Lowest level of a pentomino with repulsive, free and hard walls

· A ·
B C D
E · ·

In the union of these 5 unit squares, a particle has the energy ∫|∇ψ|² + ∮αψ², so that ∂ψ/∂n + αψ = 0 on the boundary. Here α = ∞ (hard, ψ = 0) along the top of B; α = 0 (free, or Neumann) along the bottom of E and the right of A; and α = 2 on every other wall. Bound the lowest eigenvalue λ, in the continuum. Also bound s = ∫ψ² over the walls with α = 2, for the normalized ground state.

Bounds are rounded outwards (lower ones down, upper ones up). Gaps and the bounds on s come from the printed numbers.

Along a straight run of squares, the energy per unit probability is at least the lowest level of an interval with the same length and end coefficients.

direction | runs | length | α at the ends | level ≥
along x | A | 1 | 0, 2 | 1.159
along x | BCD | 3 | 2, 2 | 0.631
along x | E | 1 | 2, 2 | 2.960
along y | AC | 2 | 2, 2 | 1.159
along y | BE | 2 | 0, ∞ | 0.616
along y | D | 1 | 2, 2 | 2.960

No square's two runs are cheaper than B's, so slicing gives λ ≥ 1.247.

From above, try a piecewise bilinear ψ with these corner values:

 ·  6  9  ·
 0  0 19  4
 9 12 11  6
13 12  ·  ·

Summed over A to E, ∫|∇ψ|² = (1006 + 684 + 910 + 754 + 46)/6 = 1700/3 and ∫ψ² = (3040 + 1332 + 4324 + 3952 + 4780)/36 = 4357/9. The integral of ψ² is 2236/3 where α = 2. So λ ≤ 18516/4357 ≤ 4.250.

Hersch's method gives each shared edge its own number p, and adds p∫ψ² over that edge to the energy on one side and −p∫ψ² on the other, which changes nothing in total. Each square then separates into intervals with these Robin coefficients at their ends (α at walls), and λ is at least the lowest square's level. The table gives each interval's two coefficients and its ground state, with rounded constants and coordinates measured within the square, and adds up the exact levels, each rounded down.

square | x ends: ground state | y ends: ground state | level ≥
A | (2, 0): cos(1.08(1−x)) | (0.1, 2): sin(1.14(1−y) + 0.52) | 1.159 + 1.299 = 2.458
B | (2, −0.9): sinh(0.719x + 0.38) | (0.4, ∞): sin(1.79(1−y)) | −0.517 + 3.206 = 2.689
C | (0.9, 0.8): cos(1.22x − 0.64) | (2, −0.1): sin(1.01y + 0.47) | 1.482 + 1.011 = 2.493
D | (−0.8, 2): sinh(0.536(1−x) + 0.27) | (2, 2): cos(1.72y − 0.86) | −0.288 + 2.960 = 2.672
E | (2, 2): cos(1.72x − 0.86) | (0, −0.4): cosh(0.678y) | 2.960 − 0.460 = 2.500

Hence λ ≥ 2.458, set by A. Subdividing tightens this. Each row below uses the optimal p on its grid for the lower bound, and Rayleigh–Ritz with piecewise biquadratic functions for the upper one. Graded parts grow as 1:3:5:… from both ends.

parts per side | numbers p | functions | lower | upper | gap/upper | time
1 | 4 | 30 | 2.520 | 3.004 | 16% | 9 ms
2 equal | 28 | 100 | 2.654 | 2.943 | 9.8% | 20 ms
4 graded | 136 | 360 | 2.757 | 2.882 | 4.3% | 30 ms
8 graded | 592 | 1360 | 2.808 | 2.860 | 1.8% | 70 ms
16 graded | 2464 | 5280 | 2.830 | 2.852 | 0.77% | 0.3 s

If α = 2 is changed to β, the old ground state shows that the new level is at most 2.852 + (β − 2)s.

β | lower | upper | hence
1 | 1.918 | 1.944 | s ≤ 0.934
1.8 | 2.675 | 2.705 | s ≤ 0.885
2.2 | 2.959 | 2.991 | s ≥ 0.535
3 | 3.405 | 3.439 | s ≥ 0.553

The best biquadratic trial state has s = 0.713, with 28.0% along the bottom of CD, 17.9% along the top of A, 14.7% along the top of D, 13.6% along the left of A and 25.8% along the other three.